Vibrational levels v = 0 to 6 of ¹⁹⁷Au³²S

The ²Π state of ¹⁹⁷Au³²S, not rotating and with electron spin ignored, is modelled in cm⁻¹ on the whole line by

H = −1.569 d²/dx² + V, V = 22650y² − 200y³ + 1000y⁴ + 300y⁵ + 1100y⁶, y = 1 − e⁻ˣ < 1.

Here x = 1.6(r − 2.209) for a bond length r in Å, and the reduced mass 27.507 u gives the kinetic coefficient K = 1.569. V was fitted to CCSD(T)/def2-TZVPP energies from 2.01 to 2.53 Å (rms error 0.4 cm⁻¹ about its unrounded minimum) and made to keep a single well outside that range; the rounded numbers define H.

Enclose the eigenvalues E₀ < … < E₆. Could a single Morse curve have these 7 levels? All claims are about this model, not about experiment.

Bounds, including derived ones and any figure marked "at least", are rounded outwards (lower ones down, upper ones up). Unless stated otherwise, widths and differences come from the printed numbers.

A lower bound on E₆ from a trial function needs one on E₇ first. The Morse curve M = 22800(y − 0.0003)² − 6 lies under V, since V − M ≈ 5.998 + 13.68y − 150y² − 200y³ + 1000y⁴ + 300y⁵ + 1100y⁶ is never negative for y ≤ 1 (Sturm's theorem). Its levels, 378.1626(v + ½) − 1.569(v + ½)² − 6, are lower bounds by the min–max principle: E₀ ≥ 182.6, E₁ ≥ 557.7, E₂ ≥ 929.6, E₃ ≥ 1298.3, E₄ ≥ 1663.9, E₅ ≥ 2026.4, E₆ ≥ 2385.7 and E₇ ≥ 2741.9.

As trial functions take φ_v = exp(−(119.9 − v)x − 120.43e⁻ˣ) L_v^(239.8 − 2v)(240.86e⁻ˣ), with L a Laguerre polynomial. They are the eigenfunctions of a Morse curve close to 22756(y − 0.000249)², and their mean energies ε and variances σ² are rational. Kato's inequalities, ε − σ²/(β − ε) ≤ E_v ≤ ε + σ²/(ε − α) for E_(v−1) ≤ α < ε < β ≤ E_(v+1), pass each level's best bound so far to its neighbour. Going down, the first step is 2388.40266 − 4.2153/(2741.9 − 2388.40266) for E₆. Going up from E₀ ≤ 188.1731, the first step is 562.23703 + 1.068/374.06393 for E₁.

v | ε | σ² | lower | upper
0 | 188.17300 | 0.5522 | 188.1715 | 188.1731
1 | 562.23703 | 1.068 | 562.2341 | 562.2399
2 | 933.34430 | 1.352 | 933.3406 | 933.3480
3 | 1301.50488 | 1.488 | 1301.5008 | 1301.5090
4 | 1666.72853 | 1.701 | 1666.7238 | 1666.7332
5 | 2029.02473 | 2.400 | 2029.0180 | 2029.0314
6 | 2388.40266 | 4.2153 | 2388.3907 | 2388.4144

Lehmann's method uses all functions at once: if (H − λ)(H − 2741.9) is negative on a j-dimensional space, at least j levels lie between λ and 2741.9, and as at most 7 lie below that, E_(7−j) > λ. Take exp(−(113.9 + k)x − 120.43e⁻ˣ) for k = 0, …, N − 1, which span φ₀ to φ₆ at N = 7. With Ritz values from above, the widths for some of the levels, in parts per million of the fundamental (374.1 cm⁻¹), are as follows. The first row is the table above, and the others are taken before rounding. Only the first row's time includes optimizing the exponents.

functions | E₀ | E₁ | E₃ | E₄ | E₅ | E₆ | time
one each | 4.3 | 16 | 22 | 25 | 36 | 63 | 800 ms
N = 7 | <0.001 | 0.0040 | 0.93 | 2.6 | 7.2 | 29 | 7 ms
N = 11 | <0.001 | <0.001 | <0.001 | <0.001 | 0.0030 | 0.79 | 10 ms
N = 15 | <0.001 | <0.001 | <0.001 | <0.001 | <0.001 | <0.001 | 10 ms

For v = 3, ε is provably below E_v (by 9.0×10⁻⁵), so the mean alone would have been a false upper bound. The best of these enclosures for ¹⁹⁷Au³²S, rounded outwards, are:

v | E_v | E_v − 2E_(v−1) + E_(v−2)
0 | [188.17191, 188.17192] | –
1 | [562.23640, 562.23641] | –
2 | [933.34412, 933.34413] | [−2.95679, −2.95675]
3 | [1301.50497, 1301.50498] | [−2.94689, −2.94685]
4 | [1666.72849, 1666.72850] | [−2.93735, −2.93731]
5 | [2029.02386, 2029.02387] | [−2.92817, −2.92813]
6 | [2388.39990, 2388.39991] | [−2.91935, −2.91931]

A Morse spectrum has equal second differences, so these levels are not one. Extrapolating it from the lowest three gives 15E₂ − 24E₁ + 10E₀ for v = 6. That lies in [2388.20706, 2388.20755], and is too low by at least 0.19 cm⁻¹.

Gaps and ratios use the printed bounds unless stated. Intermediate decimals and uncertified values are each rounded from full precision.